Casimir inequalities for a spin-(1, ½, 1) Heisenberg strip with three sites, one triangle and one pentagon per cell

Each cell n ∈ ℤ has spins aₙ, bₙ and cₙ of lengths 1, ½ and 1 (ħ = 1), and

H = Σₙ [aₙ·bₙ + aₙ·cₙ + cₙ·aₙ₊₁ + bₙ·bₙ₊₁ + cₙ·cₙ₊₁].

Bound the ground-state energy per cell, e, in exact rationals by adding angular momenta.

Bounds and percentage ranges are rounded outwards (lower ends down, upper ends up), but a fraction's decimal after ≈ is rounded to the nearest. The gap and percentages come from the printed bounds.

Averaged over n, let x = ⟨aₙ·bₙ⟩, y = ⟨aₙ·cₙ + cₙ·aₙ₊₁⟩/2, z = ⟨bₙ·bₙ₊₁⟩ and u = ⟨cₙ·cₙ₊₁⟩, so that e = x + 2y + z + u. A block here is two groups of spins, with one coupling inside each and one between them. The pairs in a group of total length A add up to [A(A + 1) − Σs(s + 1)]/2, and groups of lengths A ≥ B have a scalar product in [−B(A + 1), AB]. A block's lowest level, averaged over its images under the lattice's symmetries, is a linear inequality on the means, and a linear program combines these.

Single bonds give x ≥ −1, y ≥ −2, z ≥ −3/4 and u ≥ −2, so e ≥ −1 − 4 − 3/4 − 2 = −31/4 = −7.75.

Blocks of three spins:
- b₂·(b₁ + a₂) ≥ −½×(3/2 + 1), so x + z ≥ −5/4 (the last optimum had −7/4).
- (c₁ + a₂ + c₂)² ≥ 0 puts its three pairs' sum at or above (0 − 3×2)/2, so 2y + u ≥ −3 (was −6).
Then e = (x + z) + (2y + u) ≥ −5/4 − 3 = −17/4 = −4.25. An optimal point is x = −1, y = −1, z = −1/4, u = −1. Such blocks of four, five or six gain nothing in x, y, z and u alone.

Bring in the uncoupled p = ⟨bₙ·cₙ + cₙ·bₙ₊₁⟩/2, which must cancel in the end:
- (c₁ + a₂ + b₂ + c₂)² ≥ 3/4 (spin ½ or more) puts its six pairs' sum at or above (3/4 − 3×2 − 3/4)/2, so x + 2y + u + 2p ≥ −3.
- With b₁ + b₂ of length 0 or 1, −c₁·(b₁ + b₂) + b₁·b₂ is at least 0 − 3/4 = −3/4 or −1 + 1/4 = −3/4, so z − 2p ≥ −3/4.
Then e = (x + 2y + u + 2p) + (z − 2p) ≥ −3 − 3/4 = −15/4 = −3.75. An optimal point is x = −1, y = −3/4, z = −1/4, u = −1, p = 1/4.

All two-group blocks of up to six among seven consecutive spins (ordered a₁, b₁, c₁, a₂, …), with 13 unknowns, give e ≥ −3.5773 from 13 inequalities, a separate certificate that is not printed. The uncoupled p was picked with hindsight, by trying subsets of the means in this program's certificate.

From above, take products of blocks in which two groups at full length are coupled to their least total spin. The projection theorem gives the moments, and a bond between blocks has their product. Periods of 1, 2 and 3 cells were searched.
- Single spins, repeated every two cells: point a₁, c₁, b₂ up and b₁, a₂, c₂ down. Then x = −1/2, y = (−2×1 + 2×1)/4 = 0, z = −1/4 and u = −1, so e ≤ −7/4 = −1.75.
- Pairs, repeated every two cells: couple b₁ with b₂ to a singlet, so that ⟨b₁·b₂⟩ = −3/4; couple c₁ with a₂ to a singlet, so that ⟨c₁·a₂⟩ = −2; likewise c₂ with a₃. Then x = 0, y = (−2×2 + 2×0)/4 = −1, z = (−3/4 + 0)/2 = −3/8 and u = 0, so e ≤ −19/8 = −2.375.
- Up to five spins, repeated every two cells: couple b₁ + c₁ (spin 3/2) with a₁ to total spin ½, pointing up, so that ⟨a₁·b₁⟩ = −5/6, ⟨a₁·c₁⟩ = −5/3, ⟨bᶻ₁⟩ = 5/18, ⟨cᶻ₁⟩ = 5/9 and ⟨aᶻ₁⟩ = −1/3; likewise b₂ + c₂ with a₂, pointing down. Then x = −5/6, y = (2×5/27 − 2×5/3)/4 = −20/27, z = −25/324 and u = −25/81, so e ≤ −875/324 ≈ −2.7006.

Numerically, locally translation-invariant density matrices on 8 spins certify e ≥ −3.223 (0.8 s for the best cluster tried), and a matrix-product state of bond dimension 32 certifies e ≤ −3.100 (2 s). The gap between the rational bounds −3.5773 (from all two-group blocks) and −875/324 is 0.877, about 28% of |e| ≈ 3.100. By the numerical bounds, the rational lower bound's own error is 40 to 55% of that gap.

The matrix-product state has x = −0.812, y = −0.721, z = −0.166, u = −0.680 and p = 0.207 (uncertified). Its excess over −15/4 is the sum of each inequality's slack times its multiplier:

inequality | slack | multiplier | product
x + 2y + u + 2p ≥ −3 | 0.480 | 1 | 0.480
z − 2p ≥ −3/4 | 0.170 | 1 | 0.170

These products, from the rounded means, add up to 0.650.

With coupling J on the u bonds, e = x + 2y + z + Ju. Keep to coupled pairs. Other blocks then matter too, and give y ≥ −3/2, 4y + u ≥ −5, x + 2y ≥ −7/2, x + 2z ≥ −3/2, y + u ≥ −2 and u ≥ −3/2.

J | optimal x, y, z, u | e ≥
0 to 1/4 | −1/2, −3/2, −1/2, 1 | −4 + J
1/4 to 1/2 | −1, −5/4, −1/4, 0 | −15/4
1/2 to 2 | −1, −1, −1/4, −1 | −13/4 − J
2 to 4 | −1, −1/2, −1/4, −3/2 | −9/4 − (3/2)J